A one-dimensional cluster A₃BC with contact forces

The real line holds three bosons A of mass 2, one particle B of mass 3 and a fixed centre C. H = Σpᵢ²/2mᵢ + Σgᵢⱼδ(xᵢ − xⱼ) over ten pairs (ħ = 1), where g(AA) = −4, g(AB) = −1, g(AC) = −4 and g(BC) = 0. Is A₃BC stable, and where is the bottom E of its spectrum?

Decimal bounds, including those on the margin of stability, are rounded outwards (lower ones down, upper ones up). Percentages come from the printed bounds.

A pair of reduced mass μ has the cusp exp(−κ|x|), with κ = −μg: κ(AA) = 4 × 1 = 4, κ(AB) = 1 × 6/5 = 6/5, κ(AC) = 4 × 2 = 8 and κ(BC) = 0 × 3 = 0. So A₂ is bound at −½ × 4 × 4 = −8, AB is bound at −½ × 6/5 × 1 = −3/5 and AC is bound at −½ × 8 × 4 = −16.

Share each particle's kinetic energy equally among its attractive pairs (four for A, three for B), which then have reduced masses μ(AA) = 4, μ(AB) = 72/17 and μ(AC) = 8. That gives E ≥ −Σμg²/2 = −5004/17 ≥ −294.3530.

Barta: E is at least the least Hψ/ψ of any positive ψ. The product ψ of the ten cusps cancels every δ, and decays in each gap at the rate a = Σκ of the pairs spanning it. With vᵢ = −∂ᵢ ln ψ/mᵢ, the ten orderings up to reflection have
ordering | a | v | Hψ/ψ = −Σ½mv² | probability
AAABC | 86/5, 132/5, 138/5, 24 | −43/5, −23/5, −3/5, 6/5, 0 | −2441/25 | 0.0227
AAACB | 86/5, 132/5, 138/5, 18/5 | −43/5, −23/5, −3/5, 0, 6/5 | −2441/25 | 0.1511
AABAC | 86/5, 132/5, 126/5, 24 | −43/5, −23/5, 2/5, 3/5, 0 | −2393/25 | 0.0248
AABCA | 86/5, 132/5, 126/5, 86/5 | −43/5, −23/5, 2/5, 0, 43/5 | −4233/25 | 0.0346
AACAB | 86/5, 132/5, 92/5, 18/5 | −43/5, −23/5, 0, 37/5, 6/5 | −3801/25 | 0.2266
AACBA | 86/5, 132/5, 92/5, 86/5 | −43/5, −23/5, 0, 2/5, 43/5 | −4233/25 | 0.0474
ABAAC | 86/5, 92/5, 126/5, 24 | −43/5, −2/5, −17/5, 3/5, 0 | −2153/25 | 0.0356
ABACA | 86/5, 92/5, 126/5, 86/5 | −43/5, −2/5, −17/5, 0, 43/5 | −3993/25 | 0.0497
ACAAB | 86/5, 126/5, 92/5, 18/5 | −43/5, 0, 17/5, 37/5, 6/5 | −3561/25 | 0.2374
BAAAC | 18/5, 92/5, 126/5, 24 | −6/5, −37/5, −17/5, 3/5, 0 | −1721/25 | 0.1701
The least value, in AABCA and AACBA, proves E ≥ −4233/25 = −169.3200. The probabilities go as 1/Πa, and averaging with their unrounded values gives E ≤ −580063/4670 ≤ −124.2104.

The v need not be a gradient. Squaring ∂ᵢ + mᵢvᵢ proves E ≥ −max Σ½mv² whenever the separation speeds of two neighbours, before and after their exchange, add up to at least −2g: 8 for AA, 2 for AB, 8 for AC and 0 for BC. The centre C keeps v = 0. The optimum rounds to this, with v reversed and negated in mirror images.
ordering | v | Σ½mv²
AAABC | −9.62, −5.62, −1.62, 1.69, 0 | 131.03735
AAACB | −9.61, −5.61, −1.61, 0, 1.69 | 130.70045
AABAC | −9.75, −5.75, −0.25, −1.56, 0 | 130.65235
AABCA | −8.36, −4.36, 0.61, 0, 6.44 | 130.93095
AACAB | −8.18, −4.18, 0, 6.39, 1.97 | 131.03825
AACBA | −8.03, −4.03, 0, 0.61, 7.03 | 130.70085
ABAAC | −9.81, −1.79, −5.29, −1.29, 0 | 130.69045
ABACA | −8.29, −1, −3.97, 0, 6.71 | 131.0091
ACAAB | −6.74, 0, 3.82, 7.82, 2.53 | 130.77375
BAAAC | −3.24, −9.26, −5.26, −1.26, 0 | 130.7492
In AACAB, for instance, AA has 2 × 4 = 8, AC has 4.18 + 3.82 = 8 with ACAAB, CA has 6.39 + 1.61 = 8 with AAACB and AB has −4.42 + 6.42 = 2 with AACBA. Hence E ≥ −131.03825.

For an upper bound, let the rate in a gap depend freely on the two groups that it separates: a = 16.3 for A–A₂BC, 5.9 for B–A₃C, 30.7 for C–A₃B, 26.2 for A₂–ABC, 20.2 for AB–A₂C, 28.4 for AC–A₂B and 30 for BC–A₃.
ordering | probability, rounded to sum to 1 | v | Σ½mv² | contacts Σga
AAABC | 0.0289 | −8.15, −4.95, −1.9, −7/30, 0 | 94.62 | −65.2 − 104.8 − 30 = −200
AAACB | 0.1502 | −8.15, −4.95, −1.9, 0, 59/30 | 100.3 | −65.2 − 104.8 − 120 = −290
AABAC | 0.0305 | −8.15, −4.95, −11/15, −1.15, 0 | 93.05 | −65.2 − 26.2 − 28.4 − 122.8 = −242.6
AABCA | 0.0574 | −8.15, −4.95, −11/15, 0, 8.15 | 158.2 | −65.2 − 26.2 − 65.2 = −156.6
AACAB | 0.2231 | −8.15, −4.95, 0, 7.15, 59/30 | 147.8 | −65.2 − 104.8 − 80.8 − 5.9 = −256.7
AACBA | 0.0807 | −8.15, −4.95, 0, 1.3, 8.15 | 159.9 | −65.2 − 104.8 − 16.3 = −186.3
ABAAC | 0.0396 | −8.15, −1.3, −4.1, −1.15, 0 | 87.09 | −16.3 − 20.2 − 113.6 − 122.8 = −272.9
ABACA | 0.0745 | −8.15, −1.3, −4.1, 0, 8.15 | 152.2 | −16.3 − 20.2 − 113.6 − 65.2 = −215.3
ACAAB | 0.2058 | −8.15, 0, 4.1, 7.15, 59/30 | 140.2 | −65.2 − 113.6 − 80.8 − 5.9 = −265.5
BAAAC | 0.1093 | −59/30, −7.15, −4.1, −1.15, 0 | 75.06 | −5.9 − 80.8 − 113.6 − 122.8 = −323.1
The unrounded entries give E ≤ −127.3743, and sums of 3, 8 and 24 such functions, with identical particles told apart and then symmetrized, give −127.9902, −128.5073 and −128.9582 (3.9 s).

Against E ≤ −128.9582, relative gaps are 128% for shared kinetic energy, 31% for Barta and 1.5% for the unrounded v, whose bound is −130.8535 (30 ms). Uncertified, the optimum's multipliers (and the trial state) give probability 0.249 (0.236) to AACAB, 0.199 (0.208) to ACAAB and 0.138 (0.146) to AAACB, the trial state's three likeliest orderings, while ⟨δ⟩ is 8.55 (8.36) for AA, 4.69 (4.36) for AB, 12.09 (12.00) for AC and 4.72 (4.81) for BC.

The same bound on the fragments gives thresholds of at least −122.3915 for B + A₃C, at least −58.2999 for A + A₂BC, at least −54.6800 for AB + A₂C, at least −37.7307 for C + A₃B, −32 for BC + A₃, at least −26.5020 for AC + A₂B and at least −25.3546 for A₂ + ABC. So A₃BC is stable, by at least 6.5667, or about 5.1% of |E|.